Onsager's lower bound for Rn⁵⁺

The radon ion Rn⁵⁺ has 81 electrons and a fixed nucleus, with H = Σᵢ(−½∇ᵢ² − 86/rᵢ) + W (continuum, nonrelativistic, atomic units), where W sums 1/rᵢⱼ over 3240 pairs. Bound its lowest energy E by replacing W with a one-electron potential.

Bounds are rounded outwards (lower ones down, upper ones up). Gaps and percentages come from the printed numbers.

The Hartree–Fock determinant [Xe] 4f¹⁴ 5d¹⁰ 6s² 6p ²P° gives E ≤ −21861. Its repulsion, 8077, is a spherical Hartree energy of 8463 less X = 386 for exchange and self-interaction. Dropping W leaves hydrogenic shells with 2, 8, 18, 32 and 21 electrons, so E ≥ −86²(2/2 + 8/8 + 18/18 + 32/32 + 21/50) ≥ −32691.

Smear each electron into a unit cloud ∝ exp(−|x − xᵢ|²/s²). By Newton's theorem two clouds repel by at most 1/rᵢⱼ, and the 81 clouds minus any screening charge σ have positive Coulomb energy, a square that we drop. If σ is a sum of Gaussians with charges q and radii a,

W ≥ Σᵢu(rᵢ) − D,  u(r) = Σq erf(r/√(a² + s²))/r − 1/(√(2π)s),  D = ΣΣqq′/√(π(a² + a′²)).

The electrons are now independent, so E is at least the sum of the 81 lowest levels of −½∇² − 86/r + u, less D. One Gaussian, with q = 62.3, a = 0.22 and s = 0.06, makes u = 62.3 erf(r/√0.052)/r − 1/(0.06√(2π)) and D = 62.3²/(0.22√(2π)) ≤ 7038.24. Sturm counts bound the levels from below, per electron: 1s² −3397.18, 2s² −633.65, 2p⁶ −630.65, 3s² −157.55, 3p⁶ −152.25, 3d¹⁰ −140.86, 4s² −50.36, 4p⁶ −46.56, 4d¹⁰ −38.54, 5s² −28.64, 5p⁶ −27.13, 4f¹⁴ −26.19, 5d¹⁰ −24.12, 6s² −20.00, 5f −19.38, so E ≥ −16135.54 − 7038.24 ≥ −23174.

Mean radii run from 0.018 to 2.1, so let each electron take, at each r, the allowed s that makes u largest. Each row refits the parameters (the first four rows start from the later ones), and its gap is measured from −21861.

Gaussians in σ | total charge | allowed widths | E ≥ | gap | gap/X | seconds
1 | 62.3 | 0.06 | −23174 | 1313 | 3.40 | 0.7
5 | 80.45 | 0.047 | −22670 | 809 | 2.10 | 0.8
4 | 80.5 | 0.028, 0.099 | −22385 | 524 | 1.36 | 1
5 | 80.5 | 0.021, 0.05, 0.13 | −22314 | 453 | 1.17 | 1
1 | 60.6 | all | −22930 | 1069 | 2.77 | 0.6
2 | 73.1 | all | −22319 | 458 | 1.19 | 0.9
3 | 78.2 | all | −22252 | 391 | 1.01 | 2
4 | 80.2 | all | −22237 | 376 | 0.974 | 2
5 | 80.5 | all | −22235 | 374 | 0.969 | 3

Of the first row's gap, more Gaussians alone remove 38%, free widths alone 19%, and both 72%.

With the single width 0.047, (q, a) = (0.45, 0.044), (6.6, 0.061), (15.1, 0.12), (33.9, 0.31), (24.4, 0.88) gives D ≤ 8013.69 and, per electron, the lower bounds 1s² −3320.03, 2s² −582.78, 2p⁶ −572.94, 3s² −146.09, 3p⁶ −138.11, 3d¹⁰ −119.97, 4s² −40.68, 4p⁶ −36.77, 4d¹⁰ −28.71, 4f¹⁴ −17.21, 5s² −15.44, 5p⁶ −14.03, 5d¹⁰ −11.53, 6s² −10.56, 6p −10.23, so E ≥ −14655.53 − 8013.69 ≥ −22670.

The last row's (q, a) = (1.8, 0.017), (6, 0.05), (14.6, 0.12), (34.1, 0.31), (24, 0.87) gives D ≤ 8409.12 (the unrounded sum of self-energies near 76.0, 287, 709, 1496, 264 and cross terms near 231, 245, 223, 56.0, 760, 735, 186, 1690, 450, 1000). At a few radii, with one term for each Gaussian and the smeared electron's self-energy last, adding the terms as rounded:

r | best s | u(r) | screened charge 86 − ru
0.01 | 0.012 | 91 + 130 + 136 + 124 + 31 − 33 = 479 | 81.2
0.03 | 0.018 | 55 + 115 + 133 + 124 + 31 − 22 = 436 | 72.9
0.1 | 0.037 | 18.0 + 58.6 + 108.0 + 119.2 + 31.0 − 10.8 = 324.0 | 53.6
0.3 | 0.087 | 6.0 + 20.0 + 48.5 + 92.3 + 29.8 − 4.6 = 192.0 | 28.4
1 | 0.31 | 1.80 + 6.00 + 14.60 + 34.06 + 20.98 − 1.29 = 76.15 | 9.9
3 | 1.2 | 0.60 + 2.00 + 4.86 + 11.36 + 7.97 − 0.33 = 26.46 | 6.6

Its lowest levels, beside those of the bare nucleus:

subshell | electrons | −86²/2n² | level ≥ | running sum
1s | 2 | −3698 | −3235.55 | −6471.10
2s | 2 | −925 | −558.33 | −7587.76
2p | 6 | −925 | −540.52 | −10830.88
3s | 2 | −411 | −139.62 | −11110.12
3p | 6 | −411 | −130.71 | −11894.38
3d | 10 | −411 | −113.65 | −13030.88
4s | 2 | −231 | −35.42 | −13101.72
4p | 6 | −231 | −31.33 | −13289.70
4d | 10 | −231 | −23.61 | −13525.80
4f | 14 | −231 | −12.94 | −13706.96
5s | 2 | −148 | −8.93 | −13724.82
5p | 6 | −148 | −7.40 | −13769.22
5d | 10 | −148 | −4.75 | −13816.72
6s | 2 | −103 | −2.93 | −13822.58
6p | 1 | −103 | −2.48 | −13825.06

So E ≥ −13825.06 − 8409.12 ≥ −22235, and the gap of 374 is 1.7% of the upper bound's size and 4.6% of the repulsion. Deleting each Gaussian in turn, without refitting, costs 76, 399, 1106, 2080 and 313.

Evaluating each step in the determinant splits the gap (uncertified):

source | first row | last row
smearing | 526 | 161
square: clouds about their spherical mean | 303 | 208
square: that mean minus σ | 381 | 2
the rest: orbital relaxation, mesh and rounding | 103 | 3

The hole energy, u minus the potential of σ, stands in for exchange. Per electron:

orbital | ⟨r⟩ | s there | exchange | hole energy | ratio
1s | 0.018 | 0.014 | −30.2 | −46.4 | 1.5
2s | 0.074 | 0.030 | −12.6 | −21.9 | 1.7
2p | 0.062 | 0.027 | −12.5 | −24.2 | 1.9
3s | 0.18 | 0.057 | −6.41 | −11.6 | 1.8
3p | 0.18 | 0.057 | −6.28 | −12.2 | 1.9
3d | 0.15 | 0.050 | −6.12 | −12.9 | 2.1
4s | 0.40 | 0.11 | −3.44 | −6.22 | 1.8
4p | 0.40 | 0.11 | −3.29 | −6.27 | 1.9
4d | 0.40 | 0.11 | −3.01 | −6.21 | 2.1
4f | 0.40 | 0.11 | −2.55 | −5.96 | 2.3
5s | 0.86 | 0.26 | −1.43 | −2.76 | 1.9
5p | 0.91 | 0.28 | −1.27 | −2.62 | 2.1
5d | 1.0 | 0.31 | −0.952 | −2.25 | 2.4
6s | 1.9 | 0.68 | −0.377 | −1.02 | 2.7
6p | 2.1 | 0.78 | −0.356 | −0.898 | 2.5

Summed over the determinant's electrons, hole energies overshoot exchange by 32, 89, 114, 103, 24 and 1.8 in shells n = 1, 2, 3, 4, 5 and 6. The gap is 173 times the 6p orbital's binding energy, 2.16, far too coarse for ionization energies.